Charge transfer with four strictly correlated electrons on 11 sites of a simple cubic lattice

A finite lattice model has four electrons, at most one per site. The sites are A (0,0,0), B (0,1,0), C (0,2,0), D (5,0,0), E (5,1,0), F (3,1,1), G (5,1,1), H (3,2,1), J (4,2,1), K (5,2,1), L (5,3,1). The Coulomb pair energy 100/r is rounded to w = 100, 71, 58, 50, 45, 41, 35, 33, 32, 30, 27, 24, 24, 22, 20, 20, 19, 19, 18, 17 at squared distances r² = 1, 2, 3, 4, 5, 6, 8, 9, 10, 11, 14, 17, 18, 21, 25, 26, 27, 29, 30, 35. For 0 ≤ x ≤ 0.6 the mean occupations are ρ = A 0.4, B 0.4, C 0.6 − x, D 0.4, E 0.4, F x, G 0.4, H x, J 0.3, K 0.6 − x, L 0.5. A plan is a mixture of configurations (lists of occupied sites) with these means, and V(x) is the least mean repulsion of any plan.

The pair energies are
    B   C  D   E  F   G   H   J   K   L
A 100  50 20  20 30  19  27  22  18  17
B     100 20  20 32  20  30  24  19  18
C         19  20 30  19  32  24  20  19
D            100 41  71  33  41  45  32
E                45 100  41  58  71  45
F                    50 100  71  45  35
G                        45  71 100  50
H                           100  50  45
J                               100  71
K                                   100

Lower bounds. For a potential u on the sites, let c be the least of repulsion minus summed u over the 330 configurations. Averaging over a plan gives V(x) ≥ c + Σ u_i ρ_i(x), a line of slope u_F + u_H − u_C − u_K. Each u below is optimal at the stated x, and a configuration that attains c is in brackets.
1. At x = 0, u = (0, 4, 3, 36, 66, 29, 84, 27, 79, 107, 64) has c = 199 − 176 = 23 (ACEK) and Σuρ = 197.7 − 54x, so V ≥ 220.7 − 54x.
2. At x = 0.6, u = (0, 4, 2, 73, 95, 115, 105, 117, 116, 83, 61) has c = 215 − 295 = −80 (ADGH) and Σuρ = 227.1 + 147x, so V ≥ 147.1 + 147x.
3. Lines 1 and 2 cross at x ≈ 0.37, where u = (0, 4, 2, 41, 75, 54, 85, 56, 95, 74, 40) has c = 194 − 172 = 22 (ACEJ) and Σuρ = 176.1 + 34x, so V ≥ 198.1 + 34x.
4. Lines 1 and 3 cross at x ≈ 0.26, where u = (0, 3, 2, 40, 74, 33, 85, 31, 76, 80, 41) has c = 194 − 152 = 42 (ACEJ) and Σuρ = 173.3 − 18x, so V ≥ 215.3 − 18x.
5. Lines 2 and 3 cross at x ≈ 0.45, where u = (0, 4, 2, 73, 95, 86, 105, 88, 116, 83, 61) has c = 215 − 266 = −51 (ADGH) and Σuρ = 227.1 + 89x, so V ≥ 176.1 + 89x.
6. Lines 1 and 4 cross at x = 0.15, where u = (0, 4, 3, 39, 72, 32, 90, 30, 82, 94, 48) has c = 199 − 169 = 30 (ACEK) and Σuρ = 188.8 − 35x, so V ≥ 218.8 − 35x.
7. Lines 3 and 4 cross at x ≈ 0.33, where u = (0, 4, 2, 41, 75, 35, 85, 37, 76, 74, 40) has c = 194 − 153 = 41 (ACEJ) and Σuρ = 170.4 − 4x, so V ≥ 211.4 − 4x.
8. Lines 4 and 6 cross at x ≈ 0.21, where u = (0, 4, 3, 39, 73, 32, 84, 31, 75, 80, 41) has c = 194 − 151 = 43 (ACEJ) and Σuρ = 172.8 − 20x, so V ≥ 215.8 − 20x.
9. Lines 4 and 7 cross at x ≈ 0.28, where u = (0, 4, 2, 41, 75, 35, 85, 34, 76, 77, 40) has c = 194 − 153 = 41 (ACEJ) and Σuρ = 172.2 − 10x, so V ≥ 213.2 − 10x.
10. Lines 4 and 9 cross at x ≈ 0.26, where u = (0, 4, 2, 40, 74, 34, 85, 33, 76, 78, 40) has c = 194 − 152 = 42 (ACEJ) and Σuρ = 172 − 13x, so V ≥ 214 − 13x.

Upper bounds. At both ends, and wherever the highest line changes, a plan attains it:
x = 0: 0.4 ACEK + 0.2 BGJL + 0.2 CDGL + 0.1 BDJK + 0.1 BDKL costs 0.4·199 + 0.2·254 + 0.2·210 + 0.1·249 + 0.1·234 = 220.7.
Lines 1 and 6, x = 1.9/19 = 0.1: 0.3 ACEK + 0.1 ADHK + 0.1 BDGL + 0.1 BDJK + 0.1 BEJL + 0.1 BGJL + 0.1 CDGL + 0.1 CFGL costs 0.3·199 + 0.1·193 + 0.1·211 + 0.1·249 + 0.1·236 + 0.1·254 + 0.1·210 + 0.1·203 = 215.3.
Lines 6 and 8, x = 3/15 = 0.2: 0.2 ADHK + 0.2 BDGL + 0.2 BEJL + 0.1 ACEK + 0.1 ACGJ + 0.1 CEFK + 0.1 CFGL costs 0.2·193 + 0.2·211 + 0.2·236 + 0.1·199 + 0.1·205 + 0.1·231 + 0.1·203 = 211.8.
Lines 8 and 4, x = 0.5/2 = 0.25: 0.2 ADHK + 0.2 BDGL + 0.15 BEJL + 0.15 CFGL + 0.1 ACEJ + 0.05 ACGJ + 0.05 AEHK + 0.05 BEFK + 0.05 CEFK costs 0.2·193 + 0.2·211 + 0.15·236 + 0.15·203 + 0.1·194 + 0.05·205 + 0.05·227 + 0.05·232 + 0.05·231 = 210.8.
Lines 4 and 10, x = 1.3/5 = 0.26: 0.2 ADHK + 0.18 BDGL + 0.18 CFGL + 0.14 BEJL + 0.12 ACEJ + 0.08 BEFK + 0.06 AEHK + 0.02 ACGJ + 0.02 CDGJ costs 0.2·193 + 0.18·211 + 0.18·203 + 0.14·236 + 0.12·194 + 0.08·232 + 0.06·227 + 0.02·205 + 0.02·245 = 210.62.
Lines 10 and 9, x = 0.8/3 = 4/15: 0.2 ADHK + 0.2 CFGL + 1/6 BDGL + 2/15 ACEJ + 2/15 BEJL + 1/15 AEHK + 1/15 BEFK + 1/30 BDGJ costs 0.2·193 + 0.2·203 + (1/6)·211 + (2/15)·194 + (2/15)·236 + (1/15)·227 + (1/15)·232 + (1/30)·247 = 3158/15.
Lines 9 and 7, x = 1.8/6 = 0.3: 0.2 ADHK + 0.2 CFGL + 0.1 ACEJ + 0.1 AEHK + 0.1 BDGJ + 0.1 BDGL + 0.1 BEFL + 0.1 BEJL costs 0.2·193 + 0.2·203 + 0.1·194 + 0.1·227 + 0.1·247 + 0.1·211 + 0.1·195 + 0.1·236 = 210.2.
Lines 7 and 3, x = 13.3/38 = 0.35: 0.25 BEFL + 0.2 ADHK + 0.1 AGHL + 0.1 BDGJ + 0.1 CDGJ + 0.1 CFGL + 0.05 ACEJ + 0.05 AEHK + 0.05 BEJL costs 0.25·195 + 0.2·193 + 0.1·203 + 0.1·247 + 0.1·245 + 0.1·203 + 0.05·194 + 0.05·227 + 0.05·236 = 210.
Lines 3 and 5, x = 22/55 = 0.4: 0.3 BEFL + 0.2 ADHK + 0.2 AGHL + 0.2 CDGJ + 0.1 BEFJ costs 0.3·195 + 0.2·193 + 0.2·203 + 0.2·245 + 0.1·250 = 211.7.
Lines 5 and 2, x = 29/58 = 0.5: 0.2 AGHL + 0.2 BEFL + 0.1 ADHK + 0.1 AEFJ + 0.1 BDGH + 0.1 BEFJ + 0.1 CDFJ + 0.1 DGHL costs 0.2·203 + 0.2·195 + 0.1·193 + 0.1·246 + 0.1·219 + 0.1·250 + 0.1·226 + 0.1·276 = 220.6.
x = 0.6: 0.2 AEFJ + 0.2 AGHL + 0.2 BDGH + 0.2 DFHL + 0.1 BEFJ + 0.1 BEFL costs 0.2·246 + 0.2·203 + 0.2·219 + 0.2·286 + 0.1·250 + 0.1·195 = 235.3.
Mixing neighbouring plans attains it in between, so V is exact throughout. Its greatest sag below its end-to-end chord is 19.22, and relative to that the largest gap was 50% with 2 lines, 20% with 3, 15% with 4, 4.9% with 5, 3.8% with 6, 0.67% with 7 or 8 and 0.065% with 9.

At a kink two potentials are optimal, so their difference stops a combination of counts n from fluctuating:
x | slope | in every optimal plan
0.1 | −54 → −35 | 3n(EG) − 3n(ABC) − 16n(K) − 19n(L) = −19, and also n(KL) = 1
0.2 | −35 → −20 | n(EH) − 6n(G) − 7n(JL) − 14n(K) = −13, and also n(EGH) = 1
0.25 | −20 → −18 | 2n(BC) + n(AHKL) = 3
0.26 | −18 → −13 | 2n(H) + n(BF) − n(L) − 2n(K) = 0
4/15 | −13 → −10 | n(DEFH) − n(K) = 1
0.3 | −10 → −4 | n(H) − n(K) = 0
0.35 | −4 → 34 | n(FHJ) = 1
0.4 | 34 → 89 | 32n(DFH) + 21n(JL) + 20n(EG) + 9n(K) = 73, and also n(ABC) = 1
0.5 | 89 → 147 | n(FH) = 1
For any bias b between 89 and 147, V(x) − bx is least at x = 0.5.